Delsarte–Yudin bounds for 70 particles on the sphere S² with the double-Gaussian potential exp(−2.5r²) − 0.25 exp(−0.625r²)

N = 70 classical particles lie on the unit sphere in ℝ³, and r is the chord between two. The energy E sums exp(−2.5r²) − 0.25 exp(−0.625r²) over all 2415 pairs, and E₀ is its minimum. Particles may coincide.

Bounds are rounded outwards (lower ones down, upper ones up). Gaps and the slack on the trial come from the printed bounds.

Write exp(−2.5r²) − 0.25 exp(−0.625r²) as f(t), with t = x·y = 1 − r²/2. The zonal polynomials of S² are P₁ = t, P₂ = (3t² − 1)/2, P₃ = (5t³ − 3t)/2, P₄ = (35t⁴ − 30t² + 3)/8, P₅ = (63t⁵ − 70t³ + 15t)/8, … By the addition theorem, each structure factor S_k = 1 + (1/35) Σ_pairs P_k(t) is a sum of squares. For h = Σ c_k P_k,
E = 2450 c₀ − 35 h(1) + Σ_pairs (f − h) + 35 Σ_(k≥1) c_k S_k,
so E₀ ≥ 2450 c₀ − 35 h(1) if h ≤ f and c₁, c₂, … ≥ 0. Numerically f = 0.00820 + 0.136 P₁ + 0.218 P₂ + 0.186 P₃ + 0.113 P₄ + 0.0550 P₅ + 0.0224 P₆ + 0.00791 P₇ + 0.00246 P₈ + … No coefficient with 1 ≤ k ≤ 20 is below −10⁻⁵.

Linear programs find h, and interval arithmetic proves h ≤ f. The dual optimum (uncertified) gives a particle w partners at each contact point t, and its first negative S_k shows the least degree worth trying next.
degree | t (w) with w ≥ 0.01 | f(t) | lower bound | next S_k ≤ −0.002 (k ≤ 30) | seconds
1 | 0.261 (69) | −0.074 | −180 | S₂ = −26 | 0.03
2 | −1 (16.7), 0.328 (52.3) | −0.02, −0.073 | −146 | S₃ = −37 | 0.02
3 | −0.584 (34.5), 0.554 (34.5) | −0.034, −0.036 | −84.5 | S₄ = −25 | 0.06
4 | −1 (7.7), −0.301 (35.3), 0.664 (26) | −0.02, −0.048, 0.022 | −44.4 | S₅ = −27 | 0.08
5 | −0.778 (19.1), −0.017 (30.6), 0.746 (19.3) | −0.027, −0.064, 0.099 | −19.6 | S₆ = −20 | 0.1
7 | −0.864 (11.9), −0.353 (22.4), 0.314 (22.4), 0.829 (12.3) | −0.024, −0.045, −0.074, 0.223 | −7.39 | S₈ = −17 | 0.06
9 | −0.908 (8.1), −0.55 (16.3), −0.024 (19.4), 0.503 (16.4), 0.869 (8.7) | −0.023, −0.036, −0.064, −0.051, 0.307 | −6.2198 | S₁₀ = −14 | 0.06
12 | −1 (1.4), …, −0.156 (15), 0.271 (14.4), 0.642 (11.2), 0.894 (6.3) | −0.02, …, −0.056, −0.074, 0.007, 0.37 | −6.15064 | S₁₃ = −8.8 | 0.08
30 | −1 (0.06), …, 0.361 (9.1), 0.614 (5.3), 0.707 (5.3), 0.898 (5.8) | −0.02, …, −0.072, −0.009, 0.058, 0.38 | −6.15029 | – | 0.1

The best of 41 descents has, numerically, the point group D2d and 11 kinds of site, with t from −1 to 0.918. Its S_k start 0, 1×10⁻¹¹, 2×10⁻¹¹, 3×10⁻⁹, 2×10⁻⁸, 1×10⁻⁸, 6×10⁻⁷, 1.1×10⁻⁵. Its verified energy gives −6.15029 ≤ E₀ ≤ −6.15019. Random positions average 19.81, so the correlation energy (the amount that the upper bound saves) is 25.96. Relative to the correlation energy, the gap is 670% at degree 1, 539% at 2, 302% at 3, 147% at 4, 52% at 5, 4.8% at 7, 0.27% at 9, 0.0017% at 12 and 0.00039% at 30.

A short certificate is exactly
h = 0.008147 + 0.13561 P₁ + 0.21817 P₂ + 0.18579 P₃ + 0.113 P₄ + 0.05482 P₅ + 0.02224 P₆ + 0.00776 P₇ + 0.00227 P₈ + 0.00055 P₉,
with h ≤ f proved on 21 subintervals. It has h(1) = 0.748357 against f(1) = 0.75, so E₀ ≥ −6.2324. Its slack on the trial is 0.0822. From unrounded values, the S_k supply under 0.1% of that. The table shares out the rest, assigning the trial's pairs to the nearest local minimum of f − h.
t | P₁, P₂, P₃, P₄, P₅, P₆, P₇, P₈, P₉ | f | h | pairs | share of slack
−0.908 | −0.908, 0.737, −0.51, 0.257, −0.013, −0.193, 0.337, −0.404, 0.394 | −0.022950 | −0.022951 | 331 | 16.7%
−0.544 | −0.544, −0.056, 0.414, −0.352, 0.013, 0.28, −0.294, 0.055, 0.205 | −0.035843 | −0.035853 | 532 | 15.5%
−0.028 | −0.028, −0.499, 0.042, 0.372, −0.052, −0.307, 0.061, 0.266, −0.068 | −0.063305 | −0.063308 | 606 | 14.0%
0.502 | 0.502, −0.122, −0.437, −0.292, 0.085, 0.322, 0.227, −0.068, −0.266 | −0.051240 | −0.051245 | 626 | 29.9%
0.868 | 0.868, 0.63, 0.333, 0.033, −0.215, −0.369, −0.411, −0.346, −0.202 | 0.304878 | 0.304871 | 320 | 23.9%

The same h gives E₀ ≥ 0.0040735N² − 0.3741785N for every N.
N | lower | upper
68 | −6.6083 | −6.5323
69 | −6.4244 | −6.3452
70 | −6.2324 | −6.15019
71 | −6.0322 | −5.9467
72 | −5.8239 | −5.7352